One electron on the bare nuclei of C₄H₄O (SMILES C#C/C=C\O)

The 9 nuclei of C₄H₄O are fixed by this idealized Z-matrix, in bohr and degrees:
C1
C2 C1 2.25
C3 C2 2.7 C1 180
C4 C3 2.55 C2 123
O5 C4 2.6 C3 126 C2 0
H6 C1 2 C2 180
H7 C3 2.05 C2 117 C4 180
H8 C4 2.05 C3 123 C2 180
H9 O5 1.85 C4 108 C3 0
One nonrelativistic electron in ℝ³ has H = −½Δ − Σ Zᵢ/rᵢ in atomic units. We enclose the deepest levels of this ion, C₄H₄O³⁵⁺.

Bounds are rounded outwards (lower ones down, upper ones up). Percentages come from the printed numbers.

Near a nucleus Z, the other 8 attract by Φ + U₁ + U₂ + …, where the multipole Uₗ has the angular mean square (Mₗrˡ)²/(2l+1), so M₁ is the field. Its 1s level should be near e = −Z²/2 − Φ. Distances are shown rounded, but all sums use them unrounded.
C1: Φ = 6/2.25 + 6/4.95 + 6/6.69 + 8/7.08 + 1/2 + 1/6.16 + 1/8.66 + 1/5.71 ≈ 6.859, so e ≈ −24.859. The fields, 1.2 from C2, 0.25 from H6, 0.24 from C3, 0.16 from O5 and 4 more, combine to M₁ = 1.50; M₂ = 0.733 and M₃ = 0.184.
C2: Φ = 6/2.25 + 6/2.7 + 6/4.61 + 8/5.55 + 1/4.25 + 1/4.06 + 1/6.50 + 1/4.66 ≈ 8.480, so e ≈ −26.480. The fields, 1.2 from C1, 0.82 from C3, 0.28 from C4, 0.26 from O5 and 4 more, combine to M₁ = 0.375; M₂ = 0.900 and M₃ = 0.122.
C3: Φ = 6/4.95 + 6/2.7 + 6/2.55 + 8/4.59 + 1/6.95 + 1/2.05 + 1/4.05 + 1/4.68 ≈ 8.623, so e ≈ −26.623. The fields, 0.92 from C4, 0.82 from C2, 0.38 from O5, 0.24 from C1 and 4 more, combine to M₁ = 1.09; M₂ = 0.525 and M₃ = 0.262.
C4: Φ = 6/6.69 + 6/4.61 + 6/2.55 + 8/2.6 + 1/8.61 + 1/3.99 + 1/2.05 + 1/3.63 ≈ 8.757, so e ≈ −26.757. The fields, 1.2 from O5, 0.92 from C3, 0.28 from C2, 0.24 from H8 and 4 more, combine to M₁ = 1.15; M₂ = 0.602 and M₃ = 0.300.
O5: Φ = 6/7.08 + 6/5.55 + 6/4.59 + 6/2.6 + 1/8.70 + 1/6.41 + 1/3.84 + 1/1.85 ≈ 6.615, so e ≈ −38.615. The fields, 0.89 from C4, 0.29 from H9, 0.28 from C3, 0.19 from C2 and 4 more, combine to M₁ = 1.45; M₂ = 0.378 and M₃ = 0.184.

Cutting space into disjoint balls and their exterior, with Neumann conditions, lowers every level. For a nucleus alone in a ball of radius d, the slopes of hydrogen's regular s and p solutions at Zd give floors, in units of Z²: O (d = 1) has its first two levels above −0.501×64 and −0.159×64; C (d = 0.9) has its first two levels above −0.504×36 and −0.183×36; H (d = 0.6) has no level under −2.557. In O5's ball the others attract by at most Σ Z/(distance − 1) ≈ 6/6.08 + 6/4.55 + 6/3.59 + 6/1.6 + 1/7.70 + 1/5.41 + 1/2.84 + 1/0.85, which rounds up to 9.6. The exterior's potential is harmonic, so it is lowest on some ball's surface. For each ball, here are that attraction, the floors under its first two levels, and the floor under the potential on its surface.
ball | others | first | second | surface
C1 | 9.7 | −27.9 | −16.3 | −16.4
C2 | 12.2 | −30.4 | −18.8 | −18.9
C3 | 12.3 | −30.5 | −18.9 | −19.0
C4 | 12.7 | −30.9 | −19.3 | −19.4
O5 | 9.6 | −41.7 | −19.8 | −17.6
H9 (the worst H) | 13.1 | −15.7 | – | −14.8
So at most 5 levels lie under ρ = −19.8, set by O5's second level, and the ground energy is at least −41.7, against −648 for the united atom.

With that count, Temple's lower bound lies about σ²/(−19.8 − e) under the energy of a trial function with variance σ². A plain 1s has σ² ≈ M₁²/Z² + 9M₂²/2Z⁴ + 45M₃²/Z⁶. The factor 1 + Σ Uₗ(1/(lZ²) + r/((l+1)Z)), over l ≤ L, cancels those multipoles and gains about 9M₁²/4Z⁴ + 15M₂²/2Z⁶ + 525M₃²/8Z⁸.
C1: σ² ≈ 1.50²/36 + 0.733²/288 + 0.184²/1037 ≈ 0.064, and with every remainder bounded it is at most 0.065, costing 0.065/5.06 = 0.013. Polarizing gains 0.0039 + 8.6×10⁻⁵ + 1.3×10⁻⁶, and leaves σ² ≤ 0.0028, 0.00029, 0.00022 for L = 1, 2, 3.
C2: σ² ≈ 0.375²/36 + 0.900²/288 + 0.122²/1037 ≈ 0.0067, and with every remainder bounded it is at most 0.0069, costing 0.0069/6.68 = 0.0010. Polarizing gains 0.00024 + 0.00013 + 5.8×10⁻⁷, and leaves σ² ≤ 0.0030, 4.7×10⁻⁵, 3.0×10⁻⁵ for L = 1, 2, 3.
C3: σ² ≈ 1.09²/36 + 0.525²/288 + 0.262²/1037 ≈ 0.034, and with every remainder bounded it is at most 0.035, costing 0.035/6.82 = 0.0051. Polarizing gains 0.0021 + 4.4×10⁻⁵ + 2.7×10⁻⁶, and leaves σ² ≤ 0.0012, 0.00014, 4.9×10⁻⁵ for L = 1, 2, 3.
C4: σ² ≈ 1.15²/36 + 0.602²/288 + 0.300²/1037 ≈ 0.038, and with every remainder bounded it is at most 0.039, costing 0.039/6.96 = 0.0056. Polarizing gains 0.0023 + 5.8×10⁻⁵ + 3.5×10⁻⁶, and leaves σ² ≤ 0.0015, 0.00019, 6.3×10⁻⁵ for L = 1, 2, 3.
O5: σ² ≈ 1.45²/64 + 0.378²/910 + 0.184²/5825 ≈ 0.033, and with every remainder bounded it is at most 0.033, costing 0.033/18.8 = 0.0018. Polarizing gains 0.0012 + 4.1×10⁻⁶ + 1.3×10⁻⁷, and leaves σ² ≤ 0.00022, 1.9×10⁻⁵, 1.1×10⁻⁵ for L = 1, 2, 3.

Lehmann's method treats the 5 functions together: if (H−λ)(H−ρ) is negative on the span of m of them, m levels lie between λ and ρ. Terms between sites are bounded by Cauchy–Schwarz. This and Ritz's upper bounds take 0.6 s of interval arithmetic. The table has each level's enclosure without polarization, its widths before rounding as L grows, and the best enclosure.
level | near | L=0 | widths at L=1, 2, 3 | best | width/Φ
1 | O5 | [−38.6173, −38.6154] | 1×10⁻⁵, 9×10⁻⁷, 5×10⁻⁷ | [−38.6166431, −38.6166425] | 9×10⁻⁶%
2 | C4 | [−26.7629, −26.7572] | 0.0002, 4×10⁻⁵, 2×10⁻⁵ | [−26.75963, −26.75960] | 0.0003%
3 | C3 | [−26.6281, −26.6229] | 0.0002, 3×10⁻⁵, 2×10⁻⁵ | [−26.62511, −26.62508] | 0.0003%
4 | C2 | [−26.4813, −26.4802] | 0.0004, 1×10⁻⁵, 1×10⁻⁵ | [−26.48062, −26.48060] | 0.0002%
5 | C1 | [−24.872, −24.859] | 0.0006, 6×10⁻⁵, 5×10⁻⁵ | [−24.86309, −24.86303] | 0.0009%

The C levels spread over at least 1.89, from C4 up to C1. To more digits C1's e is in [−24.8590189, −24.8590188], so level 5 lies between 0.00401 and 0.00408 below it. The balls' −41.7 was 8.0% too low.